The three lowest P° levels of three bosons on a centre of charge 4, by Lehmann's method

Three identical spinless bosons of unit mass and charge −1 move around a fixed charge Z = 4. In the continuum and in atomic units, H = Σᵢ(pᵢ²/2 − 4/rᵢ) + Σᵢ<ⱼ 1/rᵢⱼ. The sector P° has L = 1 and odd parity, with multiplets at E₁ ≤ E₂ ≤ …. Enclose E₁, E₂ and E₃.

Bounds and ranges are rounded outwards (lower ends down, upper ends up), with c and η rounded up. Gaps and the last table's ranges come from the printed numbers.

For a large nuclear charge Z, first-order perturbation theory gives:
order as Z → ∞ | configuration | energy | at Z = 4
1 | 1s²2p | −(9/8)Z² + 1.1447Z | −13.42
2 | 1s²3p | −(19/18)Z² + 0.8517Z | −13.48
3 | 1s²4p | −(33/32)Z² + 0.7517Z | −13.49
4 | 1s²5p | −(51/50)Z² + 0.7058Z | −13.50
At Z = 4 these estimates are out of order, so the labels needn't carry over.

Lehmann's method needs a proved count of the P° levels below some ρ. Bazley's inequality 1/r₁₂ ≥ P(P r₁₂ P)⁻¹P gives solvable Hamiltonians below H, where P projects on pairs from a set of hydrogenic and compact Slater-type orbitals. All omitted orbitals of each l are lowered to the first of them (marked ≥) and feel no repulsion, so the lowest state that uses one is infinitely degenerate, and caps every bound.
orbitals | states | cap (core + omitted orbitals) | E₁ ≥ | E₂ ≥ | E₃ ≥ | E₄ ≥
no repulsion | – | – | −18 | −16.889 | −16.5 | −16.32
1s, 2p–5p | 44 | S + ≥6p at −14.383 | −14.688 | −14.390 | −14.383 | −14.383
1s, 2p–9p + 9 compact | 1105 | S + ≥10p at −13.783 | −14.212 | −13.928 | −13.829 | −13.784
1s, 2p–9p + 14 compact | 1896 | S + ≥10p at −13.770 | −14.193 | −13.912 | −13.815 | −13.770
1s, 2p–9p + 25 compact | 4994 | S + ≥10p at −13.759 | −14.175 | −13.900 | −13.803 | −13.759
1s, 2p–10p + 25 compact | 5556 | S + ≥11p at −13.746 | −14.175 | −13.900 | −13.803 | −13.759

From above, 500 Gaussians exp(−Σ aᵢⱼ rᵢ·rⱼ) times one component of a vector u, with u linear in the rᵢ, projected on P°, give E₁ ≤ −14.1464764, E₂ ≤ −13.874874 and E₃ ≤ −13.77931. E₁ and E₂ are at least 0.24 apart; E₂ and E₃ are at least 0.071 apart; E₃ and E₄ are at least 0.020 apart. So exactly three levels lie below ρ = −13.759.

If (H − x)(H − ρ)/(H + c) is negative on a j-dimensional trial space, with H + c > 0, at least j levels lie between x and ρ. For normalized Ritz vectors ψᵢ with values Uᵢ, the inverse is needed only on Rᵢ = (H − Uᵢ)ψᵢ, and only from above (Goerisch). Split H into kinetic and potential energy, T + V. In this sector H ≥ −14.175, so a dilation gives 0.85T + V ≥ −14.175/0.85. Hence H + c ≥ 0.15(T + 4) for c = 17.28 ≥ 0.15 × 4 + 14.175/0.85. Heat kernels then give a matrix η ≥ ⟨Rᵢ,(T + 4)⁻¹Rⱼ⟩. As (ρ + c)/0.15 ≤ 23.5, level i loses about 23.5ηᵢᵢ/(ρ − Uᵢ) while that is well below the spacings. Otherwise a higher vector's loss can drag down the levels beneath it. The proved bounds solve the whole 3×3 problem, in ball arithmetic.
20 Gaussians (2.5 s): U = −14.118, −13.851, −13.756. The last isn't below ρ, so this count gives no lower bound.
60 Gaussians (6.4 s):
  U₁ = −14.144, ‖R₁‖² = 14.6, η₁₁ = 0.00155, proved E₁ ≥ −14.711
  U₂ = −13.873, ‖R₂‖² = 13.9, η₂₂ = 0.00118, proved E₂ ≥ −14.237
  U₃ = −13.7781, ‖R₃‖² = 13.5, η₃₃ = 0.00101, proved E₃ ≥ −14.071
200 Gaussians (28 s):
  U₁ = −14.14644, ‖R₁‖² = 2.71, loss ≈ 23.5 × 3.41×10⁻⁵/0.387 = 0.0021, proved E₁ ≥ −14.14853
  U₂ = −13.87485, ‖R₂‖² = 3.05, loss ≈ 23.5 × 2.54×10⁻⁵/0.116 = 0.0051, proved E₂ ≥ −13.88026
  U₃ = −13.7792, ‖R₃‖² = 2.99, loss ≈ 23.5 × 2.99×10⁻⁵/0.0202 = 0.035, proved E₃ ≥ −13.8132
500 Gaussians (170 s):
  U₁ = −14.1464764, ‖R₁‖² = 0.595, loss ≈ 23.5 × 1.45×10⁻⁶/0.387 = 8.8×10⁻⁵, proved E₁ ≥ −14.1465640
  U₂ = −13.874874, ‖R₂‖² = 0.659, loss ≈ 23.5 × 1.39×10⁻⁶/0.116 = 2.8×10⁻⁴, proved E₂ ≥ −13.875155
  U₃ = −13.77931, ‖R₃‖² = 0.724, loss ≈ 23.5 × 1.57×10⁻⁶/0.0203 = 0.0018, proved E₃ ≥ −13.78113

Lower bounds with 500 Gaussians, and gaps relative to binding energies of about 0.491, 0.219 and 0.124:
method | E₁ | E₂ | E₃
comparison Hamiltonian | −14.175 (5.8%) | −13.900 (11%) | −13.803 (19%)
Lehmann without the weight 1/(H + c) | −49.5 (7200%) | −19.56 (2600%) | −15.69 (1500%)
one vector, ρ = the next comparison level | −14.146608 (0.027%) | −13.875320 (0.20%) | −13.78113 (1.5%)
one vector, ρ = the bound just proved for the level above | −14.146598 (0.025%) | −13.875219 (0.16%) | −13.78113 (1.5%)
all three vectors together | −14.1465640 (0.018%) | −13.875155 (0.13%) | −13.78113 (1.5%)
For E₁, moving ρ from −13.900 to −13.759 by including the higher vectors narrows the gap by a factor of 1.5.

The P° continuum starts at the lowest S level of two bosons, which a separate calculation puts in [−13.655569, −13.655565]. The best enclosures follow, with each binding energy also written as 2/ν². The last two columns are the trial states', and uncertified.
i | Eᵢ | Eᵢ − E₁ | binding | ν | ⟨Σrᵢ⟩ | repulsion
1 | [−14.1465640, −14.1464764] | 0 | [0.490907, 0.490999] | [2.01824, 2.01844] | 3.39 | 3.167
2 | [−13.875155, −13.874874] | [0.27132, 0.27169] | [0.21930, 0.21959] | [3.0179, 3.0200] | 7.17 | 2.628
3 | [−13.78113, −13.77931] | [0.3653, 0.3673] | [0.1237, 0.1256] | [3.990, 4.021] | 12.5 | 2.438